Rydberg blockade on a 9-site patch of the kagome lattice, at detuning Δ = 1.5

9 atoms sit on a triangular grid of spacing 1 (dots are empty):
   .   .   1
 2   3   4
   .   5   .
 6   7   8
   .   .   9
A radius of 1.3 blockades 10 pairs: 1–4, 2–3, 3–4, 3–5, 4–5, 5–7, 5–8, 6–7, 7–8, 8–9. No such pair may be doubly excited. In units of half the Rabi frequency, H = −Σ σˣᵢ − Δk on the allowed configurations, where k counts excited atoms and Δ = 1.5. Bound the lowest energy E₀.

Bounds, including those on Hψ/ψ, ⟨k⟩ and the cliques' levels, are rounded outwards (lower ones down, upper ones up). Widths come from the printed bounds.

Keeping the blockade only inside the cliques {1}, {2}, {3,4,5}, {6,7}, {8,9} enlarges the space, which can only lower the energy. Each clique is then a superatom whose drive grows as √size, with lowest level −(1.5 + √(2.25 + 4×3))/2 > −2.638, −(1.5 + √(2.25 + 4×2))/2 > −2.351 and −(1.5 + √(2.25 + 4×1))/2 = −2, so E₀ ≥ −2.638 − 2×2.351 − 2×2 = −11.34.

Off-diagonal elements are ≤ 0, so E₀ ≥ min Hψ/ψ for any ψ > 0 (Barta). The N(k) configurations with k excitations leave at most F(k) atoms free to be excited. Take ψ = 1.27ᵏ. Then Hψ/ψ (last column) is lowest for an excited set that leaves the most free:
k | N | such a set | its free atoms | F | −k/1.27 − 1.5k − 1.27F ≥
0 | 1 | {} | {1…9} | 9 | −11.43
1 | 9 | {1} | {2,3,5…9} | 7 | −11.18
2 | 26 | {1,2} | {5…9} | 5 | −10.93
3 | 30 | {1,2,6} | {5,8,9} | 3 | −10.68
4 | 13 | {1,2,5,6} | {9} | 1 | −10.42
5 | 1 | {1,2,5,6,9} | {} | 0 | −11.44
So this ψ gives E₀ ≥ −11.44. From above, ψ = 1.6ᵏ weights the rows by N×2.56ᵏ ≈ 1, 23.0, 170, 503, 558, 110. The unrounded weights give ⟨k⟩ ≥ 3.409, so E₀ ≤ −(1.5 + 2/1.6)⟨k⟩ ≤ −9.37.

Now let ψ be any function of k. Barta gives E₀ ≥ −10.74 if every ratio r(k) = ψ(k+1)/ψ(k) has F(k)r(k) ≤ 10.74 − 1.5k − k/r(k−1). Rounding each down:
  r(0) = 10.74/9 → 1.193
  r(1) = (10.74 − 1.5 − 1/1.193)/7 → 1.2
  r(2) = (10.74 − 3 − 2/1.2)/5 → 1.214
  r(3) = (10.74 − 4.5 − 3/1.214)/3 → 1.256
  r(4) = (10.74 − 6 − 4/1.256)/1 → 1.555
and finally 10.74 − 7.5 − 5/1.555 ≈ 0.025 ≥ 0. This is a tridiagonal eigenproblem with squared off-diagonals (k+1)F(k) = 9, 14, 15, 12, 5. Rayleigh's upper bound replaces F(k) by its mean (k+1)N(k+1)/N(k), giving 9, 2²×26/9 ≈ 11.6, 3²×30/26 ≈ 10.4, 4²×13/30 ≈ 6.93, 5²×1/13 ≈ 1.92.

Or each excited atom brings its own factor:
atoms | neighbours | factor | true occupation ≈
1, 2, 6, 9 | 1: {4} | 1.66 | 0.77
3, 4, 7, 8 | 3: {2,4,5} | 0.6 | 0.01
5 | 5: {3,4,7,8} | 1.55 | 0.70
Of the 80 configurations, none is worse than the first of these three:
  none excited, all free: −4×1.66 − 4×0.6 − 1.55 ≥ −10.590
  {1,2,5,6,9} excited, none free: −7.5 − 4/1.66 − 1/1.55 ≥ −10.555
  {1,3,6,8} excited, none free: −6 − 2/1.66 − 2/0.6 ≥ −10.539
So E₀ ≥ −10.590, against −11.44 with one factor.

Barta's and Rayleigh's bounds, each optimized separately, with parameters counted after symmetry and widths relative to the 2.5873 that driving provably gains below −7.5:
  ψ(k), from the two tridiagonal eigenvalues (5 parameters): [−10.7349, −9.4585], 49%
  a factor per excited atom (3 parameters): [−10.5605, −10.0797], 19%
  × a function of k (7 parameters): [−10.2253, −10.0820], 5.5%
  × a factor per free atom (9 parameters): [−10.1133, −10.0868], 1.0%
  × pair factors at distance 2 in the blockade graph (10 parameters): [−10.1095, −10.0868], 0.88%
  eigenvector (all 80 configurations): [−10.0874, −10.0873]

Eigenvectors also give E₀ ≥ −9.1571 at Δ = 1.25 and −11.0754 at 1.75. By concavity in Δ, the ground state's ⟨k⟩ lies between 4(10.0873 − 9.1571) = 3.7208 and 4(11.0754 − 10.0873) = 3.9524.